Local energies for hard-core bosons on a graph of five sites and five bonds

The bonds ⟨ij⟩ are 1–2, 2–3, 2–4, 2–5, 4–5. N bosons, at most one to a site, have H = Σ [V nᵢnⱼ − t(bᵢ†bⱼ + bⱼ†bᵢ)]. Enclose the lowest eigenvalue E₀ for
  (a) N = 3; t = 1 on 1–2, 2–3 and 2 elsewhere; V = 4 on 2–4, 2–5 and −1 elsewhere
  (b) N = 3; t = 1; V = 3
  (c) N = 3; t = 1; V = 6

Bounds are rounded outwards (lower ones down, upper ones up). Percentages come from the rounded numbers as printed.

(a) No off-diagonal element is positive, so by Perron–Frobenius some ground state is nonnegative and has every symmetry. Up to the site permutations (1 3) and (4 5), the amplitudes (with their weights) are ψ₁ on 11100 (1), ψ₂ on 11010 (4), ψ₃ on 10110 (2), ψ₄ on 10011 (2), ψ₅ on 01011 (1). The weight w counts the configurations that share an amplitude. H is symmetric for the squared norm Σ wψ², and ⟨H⟩ = Σ wψ(Hψ)/Σ wψ². On the amplitudes, H acts as
  (Hψ)₁ = −2ψ₁ − 4ψ₃
  (Hψ)₂ = ψ₂ − ψ₃ − 2ψ₄
  (Hψ)₃ = −2ψ₁ − 2ψ₂ − 2ψ₃
  (Hψ)₄ = −4ψ₂ − ψ₄ − ψ₅
  (Hψ)₅ = −2ψ₄ + 7ψ₅
The row sums are −6, −2, −6, −6, 5, so E₀ ≥ −6 (Gershgorin).

For any positive ψ, the lowest level is a weighted average of the entry-by-entry ratios Hψ/ψ, as the overlap of ψ with that nonnegative ground state shows. So the least ratio is a lower bound (Barta), while ⟨H⟩ is an upper bound. ψ = (6, 2, 5, 3, 1) gives Hψ = (−32, −9, −26, −12, 1), with ratios of about −5.33, −4.5, −5.2, −4, 1. The least gives E₀ ≥ −16/3 ≥ −5.3334, and ⟨H⟩ = (−192 − 72 − 260 − 72 + 1)/(36 + 16 + 50 + 18 + 1) = −595/121 ≤ −4.9173.

ψ = (18, 4, 14, 5, 1) gives Hψ = (−92, −20, −72, −22, −3), with ratios of about −5.11, −5, −5.14, −4.4, −3. The least gives E₀ ≥ −36/7 ≥ −5.1429, and ⟨H⟩ = (−1656 − 320 − 2016 − 220 − 3)/(324 + 64 + 392 + 50 + 1) = −1405/277 ≤ −5.0722.

ψ = (66, 13, 51, 14, 3) gives Hψ = (−336, −66, −260, −69, −7), with ratios of about −5.09, −5.08, −5.10, −4.93, −2.33. The least gives E₀ ≥ −260/51 ≥ −5.0981, and ⟨H⟩ = (−22176 − 3432 − 26520 − 1932 − 21)/(4356 + 676 + 5202 + 392 + 9) ≤ −5.0851.

Hence −5.0981 ≤ E₀ ≤ −5.0851, a gap of 0.42% of the trial energy's depth below the best unsymmetrized configuration (at −2). Numerically (uncertified) E₀ ≈ −5.0864, so the lower bound has 90% of the slack.

(b) Now
  (Hψ)₁ = 6ψ₁ − 2ψ₃
  (Hψ)₂ = 5ψ₂ − ψ₃ − ψ₄
  (Hψ)₃ = −ψ₁ − 2ψ₂ − ψ₃
  (Hψ)₄ = −2ψ₂ + 3ψ₄ − ψ₅
  (Hψ)₅ = −2ψ₄ + 9ψ₅
The row sums are 4, 3, −4, 0, 7, so E₀ ≥ −4.

ψ = (2, 1, 5, 1, 1) gives Hψ = (2, −1, −9, 0, 7), with ratios 1, −1, −1.8, 0, 7. The least gives E₀ ≥ −9/5 = −1.8, and ⟨H⟩ = (4 − 4 − 90 + 7)/(4 + 4 + 50 + 2 + 1) = −83/61 ≤ −1.3606.

ψ = (3, 2, 11, 2, 1) gives Hψ = (−4, −3, −18, 1, 5), with ratios of about −1.33, −1.5, −1.64, 0.5, 5. The least gives E₀ ≥ −18/11 ≥ −1.6364, and ⟨H⟩ = (−12 − 24 − 396 + 4 + 5)/(9 + 16 + 242 + 8 + 1) = −141/92 ≤ −1.5326.

ψ = (19, 12, 72, 6, 2) gives Hψ = (−30, −18, −115, −8, 6), with ratios of about −1.58, −1.5, −1.60, −1.33, 3. The least gives E₀ ≥ −115/72 ≥ −1.5973, and ⟨H⟩ = (−570 − 864 − 16560 − 96 + 12)/(361 + 576 + 10368 + 72 + 4) ≤ −1.5884.

Hence −1.5973 ≤ E₀ ≤ −1.5884, a gap of 0.56% of the trial energy's depth below the best unsymmetrized configuration (at 0). Numerically E₀ ≈ −1.58952, so the lower bound has 87% of the slack.

(c) Now
  (Hψ)₁ = 12ψ₁ − 2ψ₃
  (Hψ)₂ = 11ψ₂ − ψ₃ − ψ₄
  (Hψ)₃ = −ψ₁ − 2ψ₂ − ψ₃
  (Hψ)₄ = −2ψ₂ + 6ψ₄ − ψ₅
  (Hψ)₅ = −2ψ₄ + 18ψ₅
The row sums are 10, 9, −4, 3, 16, so E₀ ≥ −4.

ψ = (1, 1, 6, 1, 1) gives Hψ = (0, 4, −9, 3, 16), with ratios 0, 4, −1.5, 3, 16. The least gives E₀ ≥ −3/2 = −1.5, and ⟨H⟩ = (16 − 108 + 6 + 16)/(1 + 4 + 72 + 2 + 1) = −7/8 = −0.875.

ψ = (3, 2, 20, 1, 1) gives Hψ = (−4, 1, −27, 1, 16), with ratios of about −1.33, 0.5, −1.35, 1, 16. The least gives E₀ ≥ −1.35, and ⟨H⟩ = (−12 + 8 − 1080 + 2 + 16)/(9 + 16 + 800 + 2 + 1) = −533/414 ≤ −1.2874.

ψ = (9, 5, 59, 2, 1) gives Hψ = (−10, −6, −78, 1, 14), with ratios of about −1.11, −1.2, −1.32, 0.5, 14. The least gives E₀ ≥ −78/59 ≥ −1.3221, and ⟨H⟩ = (−90 − 120 − 9204 + 4 + 14)/(81 + 100 + 6962 + 8 + 1) = −783/596 ≤ −1.3137.

Hence −1.3221 ≤ E₀ ≤ −1.3137, a gap of 0.64% of the trial energy's depth below the best unsymmetrized configuration (at 0). Numerically E₀ ≈ −1.31632, so the lower bound has 69% of the slack.